Order of two Bloch levels at M in a hexagonal lattice with space group P6

A particle in the infinite continuum has H = −∇² + V, with

V = −0.2 C₁ − 0.2 C₂ − 0.1 C₃ + 0.05 C₄
C₁ = cos z
C₂ = sin z
C₃ = [cos x + cos y + cos(x − y)] cos z
C₄ = cos(3x − y) + cos(2x − 3y) + cos(x + 2y)

The coordinates are the phases bᵢ·r of the cell's reciprocal basis, so ∇² = ∂x² + ∂x∂y + ∂y² + 1.5∂z², with energies in units of ħ²b₁²/2m. Reciprocal vectors G = (h, j, l) have integer entries, and |G|² = h² + hj + j² + 1.5l².

At Bloch vector k = (1/2, 0, 0), sector A is odd under (x, y, z) → (−x, −y, z). Sector B is even under (−x, −y, z). Bound their lowest levels, E_A and E_B, and Δ = E_B − E_A.

Bounds are rounded outwards (lower ones down, upper ones up), and each term in a sum's upper bound is rounded up. Percentages, and bounds on Δ for this V, come from the printed numbers.

Term by term V ≥ −(0.2×1 + 0.2×1 + 0.1×3 + 0.05×3) = −0.85, and subdividing the cell proves V ≥ v = −0.501.

Sector A has symmetrized waves of kinetic energy 0.25, 0.75, 1.75, …, of which twelve are needed.

function | kinetic energy t | mean square
f₁ = sin(x/2) | 0.25 | 1/2
f₂ = sin(x/2) sin z | 1.75 | 1/4
f₃ = sin(x/2) cos z | 1.75 | 1/4
f₄ = sin(3x/2 − y) cos z | 3.25 | 1/4
f₅ = sin(x/2 + y) cos z | 3.25 | 1/4
f₆ = sin(3x/2) cos z | 3.75 | 1/4
f₇ = sin(5x/2 − y) | 4.75 | 1/2
f₈ = sin(x/2 + 2y) | 5.25 | 1/2
f₉ = sin(3x/2 − 3y) | 6.75 | 1/2
f₁₀ = sin(5x/2 − 3y) | 7.75 | 1/2
f₁₁ = sin(3x/2 + 2y) | 9.25 | 1/2
f₁₂ = sin(7x/2 − y) | 9.75 | 1/2

C₁f₁ = f₃
C₂f₁ = f₂
C₃f₁ = −(1/2) f₃ + (1/2) f₄ + (1/2) f₅ + (1/2) f₆
C₄f₁ = −(1/2) f₇ − (1/2) f₈ − (1/2) f₉ + (1/2) f₁₀ + (1/2) f₁₁ + (1/2) f₁₂
Vf₁ = −0.2 f₂ − 0.15 f₃ − 0.05 f₄ − 0.05 f₅ − 0.05 f₆ − 0.025 f₇ − 0.025 f₈ − 0.025 f₉ + 0.025 f₁₀ + 0.025 f₁₁ + 0.025 f₁₂

So f₁ has energy θ = 0.25, and squared couplings (after normalization) w₂ = 0.2²/2 = 0.02, w₃ = 0.15²/2 = 0.01125, w₄ = 0.05²/2 = 0.00125, w₅ = 0.05²/2 = 0.00125, w₆ = 0.05²/2 = 0.00125, w₇ = 0.025² = 0.000625, w₈ = 0.025² = 0.000625, w₉ = 0.025² = 0.000625, w₁₀ = 0.025² = 0.000625, w₁₁ = 0.025² = 0.000625 and w₁₂ = 0.025² = 0.000625. Orthogonal to f₁, H ≥ t + v ≥ 0.75 − 0.501 = 0.249. By the Schur complement, any E below 0.249 with Σ w/(t + v − E) ≤ θ − E is a lower bound. At E = 0.217 the sum is 0.03125/1.032 + 0.0025/2.532 + 0.00125/3.032 + 0.000625/4.032 + 0.000625/4.532 + 0.000625/6.032 + 0.000625/7.032 + 0.000625/8.532 + 0.000625/9.032 ≤ 0.0303 + 0.0010 + 0.0005 + 0.0002 + 0.0002 + 0.0002 + 0.0001 + 0.0001 + 0.0001 = 0.0327, and θ − E = 0.033, so E_A ≥ 0.217. Temple's inequality gives nothing from f₁, since 0.249, the bound on the sector's second level, doesn't exceed θ. V averages 0 in f₂, so f₁ + u f₂ has energy (0.25 − 0.2 u + 0.875 u²)/(1 + 0.5 u²), and u = 0.13 gives E_A ≤ 0.237.

Sector B starts at t = 0.25, 0.75, 1.75, …, of which 13 are needed.

function | t | mean square
g₁ = cos(x/2) | 0.25 | 1/2
g₂ = cos(x/2) cos z | 1.75 | 1/4
g₃ = cos(x/2) sin z | 1.75 | 1/4
g₄ = cos(x/2 − y) cos z | 2.25 | 1/4
g₅ = cos(3x/2 − y) cos z | 3.25 | 1/4
g₆ = cos(x/2 + y) cos z | 3.25 | 1/4
g₇ = cos(3x/2) cos z | 3.75 | 1/4
g₈ = cos(5x/2 − y) | 4.75 | 1/2
g₉ = cos(x/2 + 2y) | 5.25 | 1/2
g₁₀ = cos(3x/2 − 3y) | 6.75 | 1/2
g₁₁ = cos(5x/2 − 3y) | 7.75 | 1/2
g₁₂ = cos(3x/2 + 2y) | 9.25 | 1/2
g₁₃ = cos(7x/2 − y) | 9.75 | 1/2

C₁g₁ = g₂
C₂g₁ = g₃
C₃g₁ = (1/2) g₂ + g₄ + (1/2) g₅ + (1/2) g₆ + (1/2) g₇
C₄g₁ = (1/2) g₈ + (1/2) g₉ + (1/2) g₁₀ + (1/2) g₁₁ + (1/2) g₁₂ + (1/2) g₁₃
Vg₁ = −0.25 g₂ − 0.2 g₃ − 0.1 g₄ − 0.05 g₅ − 0.05 g₆ − 0.05 g₇ + 0.025 g₈ + 0.025 g₉ + 0.025 g₁₀ + 0.025 g₁₁ + 0.025 g₁₂ + 0.025 g₁₃

Here θ = 0.25, and w₂ = 0.25²/2 = 0.03125, w₃ = 0.2²/2 = 0.02, w₄ = 0.1²/2 = 0.005, w₅ = 0.05²/2 = 0.00125, w₆ = 0.05²/2 = 0.00125, w₇ = 0.05²/2 = 0.00125, w₈ = 0.025² = 0.000625, w₉ = 0.025² = 0.000625, w₁₀ = 0.025² = 0.000625, w₁₁ = 0.025² = 0.000625, w₁₂ = 0.025² = 0.000625 and w₁₃ = 0.025² = 0.000625. E must stay below 0.75 − 0.501 = 0.249. At E = 0.195 the sum is 0.05125/1.054 + 0.005/1.554 + 0.0025/2.554 + 0.00125/3.054 + 0.000625/4.054 + 0.000625/4.554 + 0.000625/6.054 + 0.000625/7.054 + 0.000625/8.554 + 0.000625/9.054 ≤ 0.0487 + 0.0033 + 0.0010 + 0.0005 + 0.0002 + 0.0002 + 0.0002 + 0.0001 + 0.0001 + 0.0001 = 0.0544, and θ − E = 0.055, so E_B ≥ 0.195. Temple fails, as 0.249 ≤ θ. V averages 0 in g₂, so g₁ + u g₂ has energy (0.25 − 0.25 u + 0.875 u²)/(1 + 0.5 u²), and u = 0.16 gives E_B ≤ 0.230.

So far −0.042 ≤ Δ ≤ 0.013, which leaves the order open. Now let P project on a sector's n functions of least kinetic energy, listed above or not. Ritz's upper bound ignores the rest. Schur's lower bound keeps the couplings to them, but lowers V to −0.501 among them. Aronszajn's lowers W = V + 0.501 ≥ 0 to WP(PWP)⁻¹PW, and also bounds the second level, which Temple's inequality needs.

sector | n | Ritz (upper) | Schur | Aronszajn | Temple | (upper − best lower)/splitting | time
A | 1 | 0.250 | 0.217 | 0.219 | no bound | 197% | 4 ms
A | 6 | 0.2295 | 0.2273 | 0.2273 | 0.2134 | 14% | 5 ms
A | 15 | 0.2287 | 0.2274 | 0.2275 | 0.2177 | 7.6% | 7 ms
A | 39 | 0.22784 | 0.22759 | 0.22759 | 0.22389 | 1.6% | 15 ms
A | 90 | 0.22760456 | 0.22760445 | 0.22760445 | 0.22760129 | 0.00070% | 38 ms
B | 1 | 0.250 | 0.196 | 0.201 | no bound | 312% | 4 ms
B | 6 | 0.2165 | 0.2107 | 0.2110 | 0.1891 | 35% | 5 ms
B | 15 | 0.2130 | 0.2117 | 0.2117 | 0.2014 | 8.3% | 7 ms
B | 39 | 0.21212 | 0.21186 | 0.21186 | 0.20814 | 1.7% | 14 ms
B | 90 | 0.21187890 | 0.21187861 | 0.21187861 | 0.21187109 | 0.0018% | 34 ms

Hence −0.01572595 ≤ Δ ≤ −0.01572555, and B is lower. Among all the levels at this k (uncertified), E_A is band 2 and E_B is band 1.

First-order perturbation theory gives Δ = 0, missing the splitting. Second order gives 0.25 − 0.03125/1.5 − 0.0025/3 − 0.00125/3.5 − 0.000625/4.5 − 0.000625/5 − 0.000625/6.5 − 0.000625/7.5 − 0.000625/9 − 0.000625/9.5 ≈ 0.22740 for A, which is provably too low, by about 1.3% of |Δ|. For B it gives 0.25 − 0.05125/1.5 − 0.005/2 − 0.0025/3 − 0.00125/3.5 − 0.000625/4.5 − 0.000625/5 − 0.000625/6.5 − 0.000625/7.5 − 0.000625/9 − 0.000625/9.5 ≈ 0.21156, which is provably too low, by about 2.0% of |Δ|.

By Hellmann–Feynman, ⟨C⟩ is a level's slope in that term's amplitude. Every term has mean 0 in f₁ and g₁. The means in the converged states are uncertified, and the last column is proved.

term | mean in state A | in state B | Δ without the term
C₁ | 0.10 | 0.16 | [−0.00245, −0.00244]
C₂ | 0.13 | 0.13 | [−0.0160, −0.0159]
C₃ | −0.02 | 0.16 | [−0.000001, 0.000001]
C₄ | −0.02 | −0.02 | [−0.0158, −0.0157]